Bounds on the magnetization curve of the spin-1 Heisenberg antiferromagnet on the J₁–J₂ square lattice, J = (1, 3/4)

Spins 1 sit on the infinite J₁–J₂ square lattice. Its 2D cell has one site (A), and A(1,0) is A shifted by (1,0) cells. Each cell's four bonds form two symmetry classes:
class 1, J₁ = 1: A–A(1,0), A–A(0,1) (first neighbours, making a connected net)
class 2, J₂ = 3/4: A–A(1,1), A–A(1,−1) (second neighbours, making separate nets)
H = Σ J Sᵢ·Sⱼ − h Σ Sᶻᵢ counts each bond once, with ħ = 1. Bound the ground-state energy per site e at every h ≥ 0, and the field h* at which all spins become polarized.

Decimal bounds and ranges are rounded outwards (lower ends down, upper ends up). Gaps come from the rounded bounds.

Let c₁, c₂ be the mean of ⟨S·S⟩ over each class, and m that of ⟨Sᶻ⟩. Then e = 2c₁ + (3/2)c₂ − hm. A piece with total spin T has Tᶻ ≤ T, so any rising line under its levels, plotted against T, is an operator inequality in Tᶻ. Averaged over the piece's symmetry copies, it holds for these means in any state. S₁, S₂, … are a piece's spins as listed, and a sum of spins shares its letter with its quantum number.

The bond A–A(1,0) has levels −2, −1, 1 at T = 0, 1, 2, so c₁ ≥ max[−2, 2m − 2, 4m − 3].
The bond A–A(1,1) likewise gives c₂ ≥ max[−2, 2m − 2, 4m − 3].
(a) On the tetrahedron {A, A(1,0), A(0,−1), A(1,−1)}, T = S₁+S₂+S₃+S₄ gives S₁·S₂ + S₁·S₃ + S₁·S₄ + S₂·S₃ + S₂·S₄ + S₃·S₄ = (1/2)T(T+1) − 4. Its lowest level for each T is −4, −3, −1, 2, 6 at T = 0, 1, 2, 3, 4, and Tᶻ averages to 4m. So
  4c₁ + 2c₂ ≥ max[−4, 4m − 4, 8m − 5, 12m − 7, 16m − 10].

Minimizing e under these, with c₁ ≤ 1, c₂ ≤ 1 and |m| ≤ 1, gives a broken line:
h | optimal c₁, c₂ | optimal m | e ≥
0 to 3 | 0, −2 | 0 | −3
3 to 5 | 0, −3/2 | 1/4 | −9/4 − (1/4)h
5 to 8 | 1/4, −1 | 1/2 | −1 − (1/2)h
8 to 10 | 1/2, 0 | 3/4 | 1 − (3/4)h
above 10 | 1, 1 | 1 | 7/2 − h
As e is concave in h, and its slope is at least −1, only the corners need proof, each by a positive combination of the inequalities:
  h = 0: e = (1/2)c₂ + (2c₁ + c₂) ≥ −1 − 2 = −3
  h = 3: e = (1/2)(c₂ − 2m) + (2c₁ + c₂ − 2m) ≥ −1 − 2 = −3
  h = 5: e = (1/2)(c₂ − 2m) + (2c₁ + c₂ − 4m) ≥ −1 − 5/2 = −7/2
  h = 8: e = (1/2)(c₂ − 4m) + (2c₁ + c₂ − 6m) ≥ −3/2 − 7/2 = −5
  h = 10: e = (1/2)(c₂ − 4m) + (2c₁ + c₂ − 8m) ≥ −3/2 − 5 = −13/2

Trial states give upper bounds. In the cone state the spins have an azimuth advancing by 0° and 180° per cell along the axes, and one polar angle θ. So e ≤ −(3/2) sin²θ + (7/2) cos²θ − h cos θ, which is least at cos θ = (1/10)h, up to 1.
State 1 has all spins up: c₁ = 1, c₂ = 1 and m = 1, so e ≤ 7/2 − h.

The pieces are added one at a time below. Gaps are relative to 1.500, the size of the trial energy at h = 0. The last column is what the inequalities allow once e is at most the trial energy, before that is rounded.
h | e ≥ from bonds | with (a) | e ≤ | gap | m over its saturated value
0 | −7.000 | −3.000 | −1.500 (cone) | 100% | ≤ 0.40
2 | −7.000 | −3.000 | −1.700 (cone) | 87% | ≤ 0.55
4 | −7.000 | −3.250 | −2.300 (cone) | 63% | ≤ 0.68
6 | −7.000 | −4.000 | −3.300 (cone) | 47% | 0.10 to 0.80
8 | −7.500 | −5.000 | −4.700 (cone) | 20% | 0.40 to 0.90

Above h = 10 the lower bound equals the polarized state's energy, so h* ≤ 10. The cone is lower than that state up to h = 10. So h* = 10 exactly.